A sum of squares for the Hubbard model on a graph of six sites and eight bonds

The operator cᵢσ removes an electron of spin σ, with nᵢσ = c†ᵢσcᵢσ and nᵢ = nᵢ↑ + nᵢ↓. Summing over both spins, over all sites and over the bonds 1–2, 2–3, 2–4, 2–5, 3–4, 3–5, 4–5, 5–6, H = −Σ t(c†ᵢσcⱼσ + h.c.) + Σ U nᵢ↑nᵢ↓. There are N particles. Enclose the lowest eigenvalue E₀ for
  t = −1 on 1–2, 5–6 and 1 elsewhere; U = 2; N = 2

Bounds are rounded outwards (lower ones down, upper ones up). Unless stated otherwise, percentages come from the rounded numbers as printed.

The aim is to write the energy as a constant plus squares A†A, whose means cannot be negative. H is unchanged by complex conjugation, ↑ ↔ ↓ and the site permutations (3 4) and (1 6)(2 5). Average the ground state over the group that these generate, and write ≃ between operators that then have equal means. Then H ≃ 8c†₁↑c₂↑ − 16c†₂↑c₃↑ − 4c†₂↑c₅↑ − 4c†₃↑c₄↑ + 4n₁↑n₁↓ + 4n₂↑n₂↓ + 4n₃↑n₃↓. Take
  A₁ = 5n₅↓ − 6c†₅↓c₄↓ + 3n₅↑n₅↓
    A₁†A₁ = 36n₄↓ + 25n₅↓ − 36n₄↓n₅↓ + 39n₅↑n₅↓ − (30c†₄↓c₅↓ + 18n₅↑c†₄↓c₅↓ + h.c.) ≃ 25n₂↑ + 36n₃↑ − 60c†₂↑c₃↑ + 39n₂↑n₂↓ − 36n₂↑n₃↑ − 36n₂↑c†₂↓c₃↓
  A₂ = n₂↑ − c†₂↑c₅↑ (a G condition, as squares of one-body operators are called)
    A₂†A₂ = n₂↑ + n₅↑ − n₂↑n₅↑ − (c†₂↑c₅↑ + h.c.) ≃ 2n₂↑ − 2c†₂↑c₅↑ − n₂↑n₅↑
  A₃ = 4 − 3n₂↓ − 3n₃↓ − 4n₄↑ − 3n₄↓ − 3n₅↓ − 3c†₃↑c₄↑ + 3c†₄↑c₃↑ + 6n₃↑n₃↓
    A₃†A₃ = 16 − 15n₂↓ + 9n₃↑ − 15n₃↓ − 7n₄↑ − 15n₄↓ − 15n₅↓ + 18n₂↓n₃↓ + 24n₂↓n₄↑ + 18n₂↓n₄↓ + 18n₂↓n₅↓ + 48n₃↑n₃↓ − 18n₃↑n₄↑ + 24n₃↓n₄↑ + 18n₃↓n₄↓ + 18n₃↓n₅↓ + 24n₄↑n₄↓ + 24n₄↑n₅↓ + 18n₄↓n₅↓ − 36n₂↓n₃↑n₃↓ − 48n₃↑n₃↓n₄↑ − 36n₃↑n₃↓n₄↓ − 36n₃↑n₃↓n₅↓ − (12c†₃↑c₄↑ + 18n₃↓c†₃↑c₄↑ + h.c.) ≃ 16 − 30n₂↑ − 28n₃↑ − 24c†₃↑c₄↑ + 72n₂↑n₃↑ + 48n₂↑n₃↓ + 18n₂↑n₅↑ + 72n₃↑n₃↓ + 24n₃↑n₄↓ − 36n₃↑c†₃↓c₄↓ − 72n₂↑n₃↑n₃↓ − 84n₃↑n₃↓n₄↑
  A₄ = 5n₁↑ + 2c†₁↑c₂↑ (a G condition)
    A₄†A₄ = 25n₁↑ + 4n₂↑ − 4n₁↑n₂↑ + (10c†₁↑c₂↑ + h.c.) ≃ 25n₁↑ + 4n₂↑ + 20c†₁↑c₂↑ − 4n₁↑n₂↑
  A₅ = 3c†₃↑c₃↓ − 4c†₃↑c₄↓ (a G condition)
    A₅†A₅ = 9n₃↓ + 16n₄↓ − 9n₃↑n₃↓ − 16n₃↑n₄↓ − (12c†₃↓c₄↓ − 12n₃↑c†₃↓c₄↓ + h.c.) ≃ 25n₃↑ − 24c†₃↑c₄↑ − 9n₃↑n₃↓ − 16n₃↑n₄↓ + 24n₃↑c†₃↓c₄↓
  A₆ = 5c†₂↑c₂↓ − 6c†₂↑c₄↓ (a G condition)
    A₆†A₆ = 25n₂↓ + 36n₄↓ − 25n₂↑n₂↓ − 36n₂↑n₄↓ − (30c†₂↓c₄↓ − 30n₂↑c†₂↓c₄↓ + h.c.) ≃ 25n₂↑ + 36n₃↑ − 60c†₂↑c₃↑ − 25n₂↑n₂↓ − 36n₂↑n₃↓ + 60n₂↑c†₂↓c₃↓
  (Σn − 2) ≃ −2 + 4n₁↑ + 4n₂↑ + 4n₃↑, whose mean is 0
Let W = 5A₁†A₁ + 60A₂†A₂ + 2A₃†A₃ + 12A₄†A₄ + 3A₅†A₅ + 3A₆†A₆ − 77(Σn − 2), and compare it with the energy term by term:
operator | coefficient in W | in 30H
c†₁↑c₂↑ | 12·20 = 240 | 240
c†₂↑c₃↑ | 5·(−60) + 3·(−60) = −480 | −480
c†₂↑c₅↑ | 60·(−2) = −120 | −120
c†₃↑c₄↑ | 2·(−24) + 3·(−24) = −120 | −120
n₁↑n₁↓ | 0 | 120
n₂↑n₂↓ | 5·39 + 3·(−25) = 120 | 120
n₃↑n₃↓ | 2·72 + 3·(−9) = 117 | 120
n₂↑ | 5·25 + 60·2 + 2·(−30) + 12·4 + 3·25 − 77·4 = 0 | 0
n₃↑ | 5·36 + 2·(−28) + 3·25 + 3·36 − 77·4 = −1 | 0
n₂↑n₃↑ | 5·(−36) + 2·72 = −36 | 0
n₂↑c†₂↓c₃↓ | 5·(−36) + 3·60 = 0 | 0
n₂↑n₅↑ | 60·(−1) + 2·18 = −24 | 0
n₂↑n₃↓ | 2·48 + 3·(−36) = −12 | 0
n₂↑n₃↑n₃↓ | 2·(−72) = −144 | 0
n₃↑n₄↓ | 2·24 + 3·(−16) = 0 | 0
n₃↑c†₃↓c₄↓ | 2·(−36) + 3·24 = 0 | 0
n₃↑n₃↓n₄↑ | 2·(−84) = −168 | 0
n₁↑ | 12·25 − 77·4 = −8 | 0
n₁↑n₂↑ | 12·(−4) = −48 | 0
1 | 2·16 − 77·(−2) = 186 | 0
So 30H ≃ W − 186 + 8n₁↑ + n₃↑ + 120n₁↑n₁↓ + 48n₁↑n₂↑ + 36n₂↑n₃↑ + 12n₂↑n₃↓ + 24n₂↑n₅↑ + 3n₃↑n₃↓ + 144n₂↑n₃↑n₃↓ + 168n₃↑n₃↓n₄↑. As ⟨W⟩ ≥ 0 and products of n's have means in [0, 1] and the other terms in [−½, ½], E₀ ≥ −31/5 = −6.2.

For an upper bound, fill the orbital (−1, 3, 3, 3, 3, −1) with both spins. Then γᵢⱼ = ⟨c†ᵢcⱼ⟩ for one spin is the sum of vᵢvⱼ/|v|² over the orbitals v, so γ₁₁ = γ₆₆ = 1/38, γ₂₂ = γ₃₃ = γ₄₄ = γ₅₅ = γ₂₃ = γ₂₄ = γ₂₅ = γ₃₄ = γ₃₅ = γ₄₅ = 9/38, γ₁₂ = γ₅₆ = −3/38. By Wick's theorem, ⟨nᵢnⱼ⟩ = γᵢᵢγⱼⱼ − γᵢⱼ², without the last term for opposite spins, so ⟨n₁↑n₁↓⟩ = ⟨n₆↑n₆↓⟩ = 1/1444, ⟨n₂↑n₂↓⟩ = ⟨n₃↑n₃↓⟩ = ⟨n₄↑n₄↓⟩ = ⟨n₅↑n₅↓⟩ = 81/1444. This gives 8·(−3/38) − 24·(9/38) = −120/19 from the hopping and 4·(1/1444) + 8·(81/1444) = 163/361 from the interaction. So ⟨H⟩ = −2117/361 ≤ −5.8642.

Hence −6.2 ≤ E₀ ≤ −5.8642, a gap of 5.3% of the energy that the trial state gains by hopping (6.316). Numerically (uncertified) E₀ ≈ −5.9512, so the lower bound has 74% of the slack. Of the unrounded lower bound's slack in the ground state, in shares rounded to add up, the squares in turn hold 8%, 5%, 58%, 3%, 5%, 3%, and the leftover terms 18%.